Is there a gap in a qutrit chain with the move 11 ↔ 20?

Each site of an infinite chain has the states |0⟩, |1⟩, |2⟩, and H = Σhᵢ, where hᵢ acts on 2 consecutive sites as P₁ + P₂, with orthogonal projectors on
P₁: 2|11⟩ − 3|20⟩
P₂: |21⟩
Bound Δ, the infimum of the positive spectrum over all finite defects and domain walls between zero-energy states.

All bounds are rounded outwards (lower ones down, upper ones up). The percentage width comes from the printed bounds.

The moves conserve the count N(1) + 2N(2). Up to period 3, the repeating patterns on which no term acts are 0, 2, 01 and 001.

Upper bounds. H maps a finite defect in such patterns only to other shapes and positions of it, and any positive level among these is at least Δ. A search of thousands of defects for low levels gave these examples:
- …222 021 000… and …222 1121 000… form a closed class, which stays in place. On it 13H = [[22,−6], [−6,30]]. Here the lowest level is (26 − 2√13)/13 ≤ 1.446.
- …222 1 000… cannot move. On it H = 1.
- …222 000… and …222 11 000… form a closed class, which stays in place. On it 13H = [[9,−6], [−6,17]]. Here the lowest level is (13 − 2√13)/13 ≤ 0.4453.

On 3 sites, h₁+h₂ splits the strings on which it acts into connected classes:
011 020 (and 2 more with this spectrum): [[4,−6], [−6,9]]/13, eigenvalues 0, 1
021 (and 4 more with this spectrum): 1
111 120 201: [[8,−6,−6], [−6,9,0], [−6,0,9]]/13, eigenvalues 0, 9/13, 17/13
211 220: [[17,−6], [−6,9]]/13, characteristic polynomial 13x² − 26x + 9, eigenvalues (13 − 2√13)/13, (13 + 2√13)/13

A short certificate, checked exactly, is M = {h₁,h₂} + ΣᵢΣ_P aᵢ(P) Pᵢ ≥ 0, where h = ΣP:
projector | a₁, a₂ | 1 − Σa
P₁ | 8/39, 6/13 | 1/3
P₂ | 2/3, 0 | 1/3
The anticommutators have total weight 1 at distance 1, as in H², and farther terms commute and have products ≥ 0. So the translates of M add up to at most H² − (1/3)H, and Δ ≥ 1/3. On each class of connected states on which a term acts, M is
011 020: [[24,−36], [−36,54]]/169, eigenvalues 0, 6/13
021 (and 2 more with this spectrum): 0
110 200 (and 1 more with this spectrum): [[32,−48], [−48,72]]/507, eigenvalues 0, 8/39
111 120 201: [[200,−180,−120], [−180,162,108], [−120,108,72]]/507, eigenvalues 0 (×2), 434/507
210 (and 1 more with this spectrum): 2/3
211 220: [[722,−342], [−342,162]]/507, eigenvalues 0, 68/39

Lower bounds. Let εₘ be the least nonzero level of m consecutive terms with open ends. Terms more than 1 apart commute, so their products are ≥ 0, and ‖h‖ ≤ 1. Squaring the block and adding its translates, as Knabe did, then gives Δ ≥ (mεₘ − 1)/(m − 1). Gosset and Mozgunov's weights j(m + 1 − j) on the terms give (ε₇ − 1/12) at m = 7. More flexibly, a semidefinite program makes Σᵢⱼhᵢhⱼ/(m − |i − j|) − γΣhᵢ/m + Y⊗1 − 1⊗Y ≥ 0 on the block, where Y acts on the excited states of m − 1 terms, within each class of strings that they connect. Over all translates Y cancels and only distant products are missing, so H² ≥ γH and Δ ≥ γ.
m | largest matrix | εₘ ≥ | in the class of | Knabe | Gosset–Mozgunov | unknowns in Y | γ | seconds
2 | 3 | 0.4452 | 211 | none | none | 2 | 0.333 | 0.02
3 | 5 | 0.4452 | 0211 | 0.1678 | 0.201 | 14 | 0.445299 | 0.08
4 | 8 | 0.4452 | 00211 | 0.260 | 0.291 | – | not run | 0.02
5 | 13 | 0.4452 | 000211 | 0.3065 | 0.330 | – | not run | 0.05
6 | 21 | 0.4452 | 0000211 | 0.334 | 0.350 | – | not run | 0.1
7 | 34 | 0.4452 | 00000211 | 0.352 | 0.361 | – | not run | 0.3

What mattered at m = 3. Each version of that inequality is limited by a worst block state (uncertified), whose products at distance 0, 1, … add up to about the best γ, in units of its energy. With Y = 0 it has 20, 50, 30% of its energy on successive terms (averaged over degenerate states), whereas Y forces equal shares.
version | % of its energy in the leading parts of h | products by distance | γ
Y = 0 | P₁: 50, P₂: 50 | 1.000, −0.832, ≈0 | 0.1679
no products beyond distance 1 | P₁: 68, P₂: 32 | 1.000, −0.654 | 0.346
full | P₁: 50, P₂: 50 | 1.000, −0.555, ≈0 | 0.445299

So 0.445299 ≤ Δ ≤ 0.4453, a width of under 0.001% of the upper bound.